Replacing the long-range repulsion in an 11-dot piece of the triangular lattice by a short-range lower bound

The dots, with one orbital each, lie on a triangular grid:

 1
   2   3       4
 5   6   7   8   9
      10  11

The 17 nearest-neighbour bonds are 1–2–3, 5–6–7–8–9, 10–11, 2–5, 2–6, 3–6, 3–7, 4–8, 4–9, 6–10, 7–10, 7–11 and 8–11. The Hamiltonian is H = −t Σ hᵢⱼ + U Σ nᵢ↑nᵢ↓ + Σ Vᵢⱼnᵢnⱼ, where hᵢⱼ = Σσ (c†ᵢσ cⱼσ + h.c.) hops along a bond. Here t = 1 and U = 20, so energies are in units of t. The last sum has each pair of dots once. At r spacings apart, Vᵢⱼ is 4/r rounded to 0.01.

E₀ is the lowest energy of this finite extended Hubbard model with four electrons. How much of the repulsion can a short-range model keep, while staying below it as an operator?

Bounds are rounded outwards (lower ones down, upper ones up), and the uniform repulsion W is rounded down. Errors come from the printed numbers.

Up to one-body terms the repulsion is ½Σᵢⱼ Vᵢⱼnᵢnⱼ, with Vᵢᵢ = U. Some of its rows are:
dot 1: 20.00, 4.00, 2.31, 1.11, 2.31, 2.00, 1.51, 1.15, 0.92, 1.33, 1.11
dot 2: 4.00, 20.00, 4.00, 1.33, 4.00, 4.00, 2.31, 1.51, 1.11, 2.00, 1.51
dot 3: 2.31, 4.00, 20.00, 2.00, 2.31, 4.00, 4.00, 2.31, 1.51, 2.31, 2.00
dot 4: 1.11, 1.33, 2.00, 20.00, 1.11, 1.51, 2.31, 4.00, 4.00, 1.51, 2.00
dot 5: 2.31, 4.00, 2.31, 1.11, 20.00, 4.00, 2.00, 1.33, 1.00, 2.31, 1.51
dot 6: 2.00, 4.00, 4.00, 1.51, 4.00, 20.00, 4.00, 2.00, 1.33, 4.00, 2.31

Put xᵢ = nᵢ − ρᵢ, with ρ = (0.82, 0.27, 0.19, 0.38, 0.33, 0.34, 0.27, 0.22, 0.5, 0.3, 0.38) rounded from the density of H's numerical ground state, so that Σxᵢ = 0; all eigenvalues below are on such neutral vectors. If V − W is positive semidefinite on them, dropping ½x·(V − W)x can only lower the energy. This is Onsager's argument, and it leaves the repulsion W and a one-body potential. The simpler model's ground state, tried in the full H, also gives an upper bound. A uniform on-site W can be as large as V's least eigenvalue, 14.565, whose charge pattern is (0.14, −0.41, 0.35, −0.13, 0.03, 0.23, −0.61, 0.45, −0.15, 0.13, −0.03). With W = 14.56, the dropped term's mean in H's numerical ground state is spread over V's eigenvectors as follows.

eigenvalue v | ⟨x²⟩ along it | ½(v − 14.56)⟨x²⟩
14.565 | 0.2439 | 0.001
14.682 | 0.3165 | 0.019
15.057 | 0.2605 | 0.065
15.545 | 0.2920 | 0.144
15.987 | 0.4037 | 0.288
16.511 | 0.2561 | 0.250
18.123 | 0.1797 | 0.320
18.265 | 0.1848 | 0.342
21.481 | 0.0891 | 0.308
25.362 | 0.0490 | 0.265

A small semidefinite program then chooses, for each of three ranges, a W that is positive semidefinite on neutral vectors and makes that mean nearly least, and V − W ⪰ 0 is checked exactly after rounding. The longest-ranged W is not shown. The table has each entry where some W isn't 0.

dot or pair | V | W on-site | W up to one bond
1 | 20.00 | 17.14 | 17.36
2 | 20.00 | 13.90 | 17.47
3 | 20.00 | 14.64 | 16.89
4 | 20.00 | 15.58 | 18.07
5 | 20.00 | 16.52 | 17.20
6 | 20.00 | 13.53 | 17.00
7 | 20.00 | 14.56 | 16.15
8 | 20.00 | 13.98 | 16.83
9 | 20.00 | 16.04 | 17.80
10 | 20.00 | 15.00 | 16.63
11 | 20.00 | 15.01 | 16.78
1–2 | 4.00 | 0 | 1.73
2–3 | 4.00 | 0 | 1.47
2–5 | 4.00 | 0 | 1.59
2–6 | 4.00 | 0 | 1.57
3–6 | 4.00 | 0 | 1.37
3–7 | 4.00 | 0 | 1.01
4–8 | 4.00 | 0 | 1.60
4–9 | 4.00 | 0 | 2.16
5–6 | 4.00 | 0 | 1.43
6–7 | 4.00 | 0 | 1.07
6–10 | 4.00 | 0 | 1.05
7–8 | 4.00 | 0 | 1.00
7–10 | 4.00 | 0 | 0.89
7–11 | 4.00 | 0 | 1.08
8–9 | 4.00 | 0 | 1.55
8–11 | 4.00 | 0 | 1.11
10–11 | 4.00 | 0 | 1.27

Each interacting model's energy is certified by Cholesky factorization in every spin sector, in about 1.1 s. The best determinant found, which breaks spin symmetry with |n↑ − n↓| up to 0.94, gives 3.628, which is 0.597 above the last row's upper bound. Errors are measured from that bound, as shares of this correlation energy.

W | largest eigenvalue of V − W | dropped term's mean in H's state | Σ⟨nᵢ↑nᵢ↓⟩ in the simpler model | E₀ ≥ | E₀ ≤ | lower bound's error
none (Hartree) | 25.36 | 18.566 | 0.57 | −25.384 | 14.264 | 4760%
uniform on-site | 10.80 | 2.002 | 0.03 | 0.435 | 4.087 | 435%
on-site | 10.35 | 1.414 | 0.03 | 1.377 | 3.426 | 277%
up to one bond | 4.59 | 0.505 | 0.02 | 2.491 | 3.075 | 90%
up to two bonds | 0.71 | 0.116 | 0.02 | 2.911 | 3.033 | 20%
all of V | 0.00 | 0.000 | 0.02 | 3.030 | 3.031 | –

Cutting V off in the fluctuations x, while keeping the one-body potential, isn't safe. Taking U alone or U and the bonds' Vᵢⱼ as W leaves least eigenvalues of −5.44 and −5.78 in V − W, and gives energies of about 6.885 and 3.203, both above E₀.